Boundary terms in a cluster bound for the Hubbard model on the chain at n = 1

Spin-½ electrons move on an infinite one-dimensional lattice. The bonds are j–(j+1). Each site has two bonds.

  H = −Σ_bonds t T_ij + Σ_sites (U/2) q_i²,

with T_ij = Σ_σ (c†_iσ c_jσ + h.c.) and q_i = n_i − 1. Here t = 1 and U = 5. There is n = 1 electron per site, and e is the ground-state energy per site.

Take 6 consecutive sites, numbered 1 to 6. Which equalities between the means of equivalent operators raise its lower bound on e most, starting from equal weights?

Bounds are rounded outwards (lower ones down, upper ones up). Gaps and percentages come from the printed numbers.

Averaging a ground state over the lattice's symmetries keeps its energy and gives equivalent terms equal means. So if a cluster operator h has the same total coefficient, for each type of term, as one cell of H, then e = ⟨h⟩, which is at least the lowest level λ of h over all sectors of particle number and Sᶻ. Particle–hole symmetry makes a chemical potential unnecessary. A cluster's means refer to the lowest state of h, or to a mixture if there are several. The cluster has the bonds 12 23 34 45 56. Equal weights give
  h = −0.2(T_12 + T_23 + T_34 + T_45 + T_56) + (5/12)(q_1² + q_2² + q_3² + q_4² + q_5² + q_6²),
and e ≥ −0.6011. The largest sector has 400 states. Some of the means that should agree are (uncertified)
  q_1² 0.137, q_2² 0.189, q_3² 0.187;
  T_12 1.266, T_23 0.714, T_34 1.183.

Upper bounds come from trial states. Uncorrelated sites, filled at random so as to minimize just the on-site terms, have energy 0. A Hartree–Fock state in a doubled cell (local spins up to 0.42, hardly any net spin) gives e ≤ −0.3840. Matrix-product states of bond dimension 16, 40 and 100 give e ≤ −0.4853, −0.4863 and −0.4864. A gap is the distance from a lower bound to −0.4864, relative to the energy 0.4864 gained over the uncorrelated sites.

If operators F and G are equivalent in the lattice, a multiple of F − G may be added to h, and the best one forces ⟨F⟩ = ⟨G⟩. Below, operators are averaged over the permutations generated by (1 6)(2 5)(3 4). We write S_i for the spin at i, Y_ij = Σ_σ (c†_iσ c_jσ + h.c.)(n_i,−σ − n_j,−σ)² and S_ij = ½ c†_i σ c_j + h.c. (σ being the Pauli matrices). For the five types of operator whose means disagree most, among simple ones on up to three orbitals, imposing just the most violated relation gives
  Y_12 − Y_23, with mean 0.626: e ≥ −0.5825;
  T_12 − T_23, with mean 0.552: e ≥ −0.5848;
  S_2·S_3 − S_1·S_2, with mean 0.356: e ≥ −0.5784;
  T_25 − T_14, with mean 0.233: e ≥ −0.5967;
  S_1·S_24 − S_2·S_35, with mean 0.191: e ≥ −0.5888.
Each step below makes such trials and keeps the best, reoptimizing all coefficients.
step | F | G | ⟨F⟩, ⟨G⟩ before | both after | lower bound | its rise as a share of the starting gap
1 | S_2·S_3 | S_1·S_2 | −0.187, −0.543 | −0.378 | −0.5784 | 20%
2 | q_3² T_12 | q_1² T_23 | 0.176, 0.079 | 0.122 | −0.5548 | 21%
3 | Y_12 | Y_34 | 0.989, 0.568 | 0.793 | −0.5383 | 14%
4 | q_3² | q_1² | 0.176, 0.115 | 0.164 | −0.5232 | 13%
5 | T_12 | T_23 | 0.999, 0.850 | 0.942 | −0.5158 | 6.5%
6 | T_23 | T_34 | 0.942, 0.920 | 0.934 | −0.5147 | 1.0%
7 | S_3·S_26 | S_2·S_15 | 0.146, 0.140 | 0.143 | −0.5147 | 0%
8 | Y_14 | Y_25 | −0.195, −0.203 | −0.198 | −0.5147 | 0%

At step 2 the largest mismatch, 0.199 between Y_12 and Y_34, would have gained 0.0046, against 0.0236 for the one kept. Steps 1, 2, 3, 7 and 8 bring in operators that h did not contain. Rounded to three decimals, the final certificate adds to h
  0.001(S_2·S_3 − S_1·S_2) − 0.001(q_3² T_12 − q_1² T_23) + 0.039(Y_12 − Y_34) + 0.795(q_3² − q_1²) + 0.193(T_12 − T_23) + 0.093(T_23 − T_34) + 0.005(S_3·S_26 − S_2·S_15) + 0.002(Y_14 − Y_25).
With 0, 1, 2, … electrons the lowest levels are about 2.50, 1.31, 0.40, −0.08, −0.46, −0.489, −0.515, −0.489, −0.46, −0.08, 0.40, 1.31, 2.50. The proved minimum gives e ≥ −0.5147.

Optimizing the weights of H's terms imposes 4 relations and gives −0.5149. Whole families, with P_ij = c†_i↑ c†_i↓ c_j↓ c_j↑ + h.c., X_ij = Σ_σ (c†_iσ c_jσ + h.c.)(n_i,−σ − ½) and R_kij = c†_k↑ c†_k↓ (c_i↓ c_j↑ + c_j↓ c_i↑) + h.c., add to that:
family | more relations | lower bound | share of that gap closed
+ q_k² S_i·S_j | 14 | −0.5147 | 0.7%
+ Y_ij | 3 | −0.5147 | 0.7%
+ S_k·S_ij | 5 | −0.5147 | 0.7%
+ S_i·S_j | 4 | −0.5147 | 0.7%
+ P_ij | 4 | −0.5148 | 0.4%
+ q_i² q_j² | 4 | −0.5148 | 0.4%
+ the families on up to two orbitals together | 24 | −0.5147 | 0.7%
+ the families on up to three orbitals together | 62 | −0.5147 | 0.7%
The single families' largest mismatches at the optimized weights are q_1² S_3·S_4 −0.059 against q_3² S_5·S_6 −0.060; Y_12 0.817 against Y_34 0.806; S_3·S_26 0.141 against S_2·S_15 0.131; S_3·S_4 −0.361 against S_1·S_2 −0.363; P_12 0.075 against P_34 0.073; q_1² q_2² 0.083 against q_3² q_4² 0.081.
The families q_i q_j, q_k² T_ij, R_kij, q_k T_ij, X_ij and T_ij, with 28 relations in all, gain next to nothing alone and have no row. The last row took 0.5 s from a warm start, and the eight chosen relations reach 100% of its gain over their starting point.

The gap 0.0283 of the best bound splits among the terms of H by the difference of their uncertified means:
term | coefficient per site | mean in the bound | in the best trial state | part of the gap
q_i² | 2.5 | 0.1676 | 0.1513 | −0.041
T_ij | −1 | 0.9337 | 0.8647 | 0.069

Result: −0.5147 ≤ e ≤ −0.4864, a gap of 5.8%. The lower bound comes from step 8, as worked above. The best mean-field energy found, −0.3840, is too high by 0.1024 to 0.1307.